Extinction rate of a population with infection and triplet annihilation

Each site of an infinite chain is empty (0) or holds a particle (1). Strings of adjacent sites change as follows:
1 → 0 at rate 1
10 → 11 and 01 → 11 at rate 0.75 each
111 → 000 at rate 0.5
Bound the gap α above the empty state: the supremum of the rates at which the mean particle number decays exponentially from every finite start.

Bounds are rounded outwards (lower ones down, upper ones up). The percentage width comes from the printed bounds.

Let [w] count the occurrences of a pattern w, with * for any site, and let a prime denote the expected rate of change. Empty sites can be eliminated, as in [10] = [1] − [11]. Then
[1]′ = 0.5[1] − 1.5[11] − 1.5[111]
[11]′ = 1.5[1] − 3.5[11] + 1.5[1*1] − 2.5[111] − [1111]
[1*1]′ = 1.5[11] − 2[1*1] − 2[111] + 1.5[1**1] − 0.75[1*11] − 0.75[11*1] − [1111] − 0.5[1*111] − 0.5[111*1]
[111]′ = 1.5[11] + 1.5[1*1] − 6.5[111] + 0.75[1*11] + 0.75[11*1] − 2.5[1111] − [11111]

Lower bounds. These equations need not close. It is enough to find a combination F, at least a multiple of the particle number, with F′ ≤ −γF in every finite configuration; then α ≥ γ.
- F = [1] has F′ = 0.5[1] − 1.5[11] − 1.5[111]. On the configurations 1, 11, 101, 111, 1001, 1011, 1101, 1111, −F′/F is −0.50, 0.25, −0.50, 1.00, −0.50, 0, 0, 1.38. In general −F′ + 0.5F = 1.5[11] + 1.5[111] ≥ 0, which does not show decay.
- F = 15[1] − 7[11] = 8[1] + 7[01] has F′ = −3[1] + 2[11] − 10.5[1*1] − 5[111] + 7[1111]. On the configurations 1, 11, 101, 111, 1001, 1011, 1101, 1111, −F′/F is 0.20, 0.17, 0.55, 0.66, 0.20, 0.46, 0.46, 0.77. In general −F′ − 0.17F = 0.045[1] + 0.405[010] + 10.5[101] + 8.095[111] + 7[0111] ≥ 0, so α ≥ 0.17.
- F = 100[1] − 52[11] − 29[1*1] + 18[111] = 37[1] + 34[01] + 29[001] + 11[011] has F′ = −28[1] + 15.5[11] + 7[1*1] − 79[111] − 43.5[1**1] + 35.25[1*11] + 35.25[11*1] + 36[1111] + 14.5[1*111] + 14.5[111*1] − 18[11111]. On the configurations 1, 11, 101, 111, 1001, 1011, 1101, 1111, −F′/F is 0.28, 0.27, 0.29, 0.68, 0.50, 0.32, 0.32, 0.66. In general −F′ − 0.27F = 0.27[1] + 1.56[101] + 0.24[111] + 0.73[0010] + 53.25[0111] + 43.5[1001] + 7.52[1011] + 14.5[00111] + 8.25[01101] + 11[01111] + 6.25[11100] ≥ 0, so α ≥ 0.27.

Upper bounds. Ending the process once its particles span more than 3 sites only speeds the decay. The shapes 1, 11, 101, 111 then have the generator G = [[−2.5,1.5,0,0], [2,−3.5,0,1.5], [2,0,−5,1.5], [0,2,1,−5]]. The vector f = (7, 8, 5, 5) has −Gf = (5.5, 6.5, 3.5, 4) ≤ 0.813f, so α ≤ 0.813. Widths 2, 4, 6, 9, 12 with f optimized give 1.20, 0.605, 0.470, 0.421, 0.4098 (the last in 4 s).

An F with F′ ≥ −γF likewise gives α ≤ γ. Linear programs over the patterns up to each length, verified in integers, give:
length | α ≥ | α ≤ | seconds
1 | fails (≈ −0.50) | 2.50 | 0.2
2 | 0.177 | 1.00 | 0.2
3 | 0.276 | 0.762 | 0.2
4 | 0.383 | 0.556 | 0.3
5 | 0.399 | 0.479 | 0.4
6 | 0.4049 | 0.444 | 0.7
8 | 0.4066 | 0.419 | 13

So 0.4066 ≤ α ≤ 0.4098, a width of 0.78% of the upper bound. Of the lengths tried, 2 is the first to prove exponential extinction.